Weighted clusters for the transverse-field Ising ferromagnet on the hyperoctagon lattice, h = 1.5

Spins 1/2 with Pauli matrices X, Y, Z sit on the infinite hyperoctagon lattice (the cubic three-coordinated net (10,3)-a). Its 3D cell has four sites (A1 to A4), and A3(0,1,0) is A3 shifted by (0,1,0) cells. Each cell's six bonds are equivalent, with J = −1: A1–A2, A1–A3(0,1,0), A1–A4(0,0,−1), A2–A3, A2–A4, A3–A4(1,0,0).
H = Σ J ZᵢZⱼ − h Σ Xᵢ counts each bond once, with h = 1.5. Bound the ground-state energy per site, e.

Bounds are rounded outwards (lower ones down, upper ones up), and a tiny safety margin can shift even round values. Unless stated otherwise, gaps and percentages come from the printed numbers.

Let z be the mean of ⟨ZZ⟩ over the bonds and x that of ⟨X⟩ over the sites. Then e = −1.5 z − 1.5 x. A site's X term anticommutes with its half of its bonds, of norm 1.5. Their squares add, so e ≥ −√(1.5² + 1.5²) ≥ −2.1214.

Any state bounds e from above. These repeat a unit along the given cell vectors, perhaps with commuting or disjoint gates on top, so that interval arithmetic can evaluate them on the infinite lattice.
optimized unit | repeated by | e ≤
four unentangled spins | (1,0,0) (0,1,0) (0,0,1) | −1.875 + 10⁻⁶
four spins with 6 commuting gates exp(−iθSᶻSᶻ), one a bond, in local axes | (1,0,0) (0,1,0) (0,0,1) | −1.8868
one 16-site cluster | (1,2,1) (1,0,1) (1,0,−1) | −1.8829
one 12-site cluster joined by three 4-site gates | (1,1,2) (1,0,0) (0,1,−1) | −1.8879

For Anderson's cluster bound, spread one cell's total couplings, −6 for z and −6 for x, over the matching terms in a cluster, to make an operator W. Averaged over its symmetry copies, ⟨W⟩ = 4e in the ground state, so e ≥ λ/4 for its lowest eigenvalue λ. The weights can be tuned, and other terms added with weights that cancel over equivalent places, since neither changes that average. These are six of 27 clusters tried with tuned weights, each the best trade-off of bound and simplicity in its size range, except V, picked as a weaker contrast:
I, A1 with two of its three neighbours and two further sites: A1, A3(0,1,0), A4(0,0,−1), A3(−1,0,−1), A4(1,1,0)
II, a bond with its four neighbours: A1, A2, A3, A4, A3(0,1,0), A4(0,0,−1)
III, A1 with its three neighbours and four further sites: A1, A2, A3(0,1,0), A4(0,0,−1), A2(0,1,0), A2(0,0,−1), A3(−1,0,−1), A4(1,1,0)
IV, A1 with its three neighbours and six further sites: A1, A2, A3(0,1,0), A4(0,0,−1), A3, A4, A2(0,1,0), A2(0,0,−1), A3(−1,0,−1), A4(1,1,0)
V, a decagon: A1, A2, A3, A4(1,0,0), A2(1,0,0), A1(1,0,0), A4(1,0,−1), A3(0,0,−1), A2(0,0,−1), A4(0,0,−1)
VI, A1 with its three neighbours and eight further sites: A1, A2, A3(0,1,0), A4(0,0,−1), A2(0,1,0), A2(0,0,−1), A3(−1,0,−1), A4(1,1,0), A3, A4, A2(1,1,0), A2(−1,0,−1)

The table has certified lower bounds on e, with the number of free weights in brackets. The gap is from a row's best bound to the best trial state's energy, relative to that energy's magnitude, 1.8879.
cluster | sites | bonds | equal weights | tuned weights | added pair terms | added three-site terms | gap | seconds
I | 5 | 4 | −1.9838 | −1.9417 (3) | −1.9417 (8) | −1.9417 (22) | 2.8% | <0.1
II | 6 | 5 | −1.9902 | −1.9145 (2) | −1.9110 (7) | −1.9110 (16) | 1.2% | 0.2
III | 8 | 7 | −1.9806 | −1.9027 (7) | −1.8963 (31) | −1.8935 (131) | 0.30% | 9
IV | 10 | 9 | −1.9768 | −1.8968 (3) | −1.8933 (11) | −1.8931 (49) | 0.28% | 2
V | 10 | 10 | −1.9178 | −1.9178 (4) | −1.9178 (20) | −1.9178 (90) | 1.6% | 0.5
VI | 12 | 11 | −1.9701 | −1.8948 (11) | −1.8910 (78) | not run | 0.16% | 44
On VI, tuned weights close 92% of the gap from −1.9701 and added pair terms 4.6%. The 8 sites of III beat the 10 of V by 0.0243.

Number the sites of IV from 1 to 10. Each row's terms share its weight evenly.
for | terms | equal weight | mean in a ground state of that W | tuned weight
z | 1–2, 1–3, 1–4 | −2 | 0.782 | −3.6
z | 2–5, 2–6, 3–7, 3–10, 4–8, 4–9 | −4 | 0.635 | −2.4
x | 1 | −0.6 | 0.408 | −1.9
x | 2, 3, 4 | −1.8 | 0.477 | −3
x | 5, 6, 7, 8, 9, 10 | −3.6 | 0.749 | −1.1
Equal weights let x be 0.408 on site 1 but 0.749 on the equivalent site 5. Tuning gives these two terms the weights −1.9 and −0.18, and both means become 0.572 in a mixture of the tuned W's lowest states. With these rounded weights, interval Cholesky factorization proves W ≥ −7.5875, so e ≥ −1.8969. The table's −1.8968 comes from a separate certificate, with the weights tuned to seven decimals.

That optimum still tells apart operators that the lattice makes equivalent. Added terms equalize the sets (a) and (b) in turn, each the best of up to four tried, using four of the eight further free weights.
set | added terms | mean just before its turn | weight
(a) | Z₁Z₅, Z₁Z₆, Z₁Z₇, Z₁Z₈, Z₁Z₉, Z₁Z₁₀ | 0.654 | −0.33
(a) | Z₂Z₃, Z₂Z₄, Z₃Z₄ | 0.658 | −0.67
(a) | Z₅Z₆, Z₇Z₁₀, Z₈Z₉ | 0.690 | 1
(b) | Y₁Y₅, Y₁Y₆, Y₁Y₇, Y₁Y₈, Y₁Y₉, Y₁Y₁₀ | −0.017 | −0.06
(b) | Y₂Y₃, Y₂Y₄, Y₃Y₄ | −0.020 | −0.19
(b) | Y₅Y₆, Y₇Y₁₀, Y₈Y₉ | 0.019 | 0.25
The five earlier weights are now −3.17, −2.83, −1.81, −3.78, −0.41. With this rounding, W ≥ −7.5730, so e ≥ −1.8933, a gain of 0.0036. With unrounded weights, the two steps bring 52% and 48% of the gain.

The best lower bound is the table's entry for VI with added pair terms, whose certificate isn't printed. So −1.8910 ≤ e ≤ −1.8879, which is 0.0129 to 0.0160 below the unentangled state's −1.875. Quantum Monte Carlo on 864 sites at temperature 1/10 gives an uncertified −1.8881 ± 0.0003.
uncertified mean | optimum of cluster VI | best trial state | difference × coefficient in e
z | 0.7076 | 0.7223 | −0.0221
x | 0.5530 | 0.5363 | 0.0251
The last column adds up to 0.0030, which differs from cluster VI's gap of 0.0031 owing to rounding.

Retuning cluster IV, without added terms, at other values of h gives these bounds, beside its uncertified means:
h | e ≥ | z | x
0 | −1.5001 | 1.00 | 0.00
0.5 | −1.5419 | 0.97 | 0.17
1 | −1.6701 | 0.88 | 0.35
2 | −2.2453 | 0.42 | 0.80
2.5 | −2.6772 | 0.28 | 0.91
3.5 | −3.6175 | 0.17 | 0.96
Used as a trial state at another h, the original ground state has energy e + (−x)(h − 1.5), which can't be below that row's bound. Since e ≤ −1.8879, h = 2 gives x ≤ (−2.2453 + 1.8879)/(−0.5) ≤ 0.715 and h = 1 gives x ≥ (−1.6701 + 1.8879)/0.5 ≥ 0.435.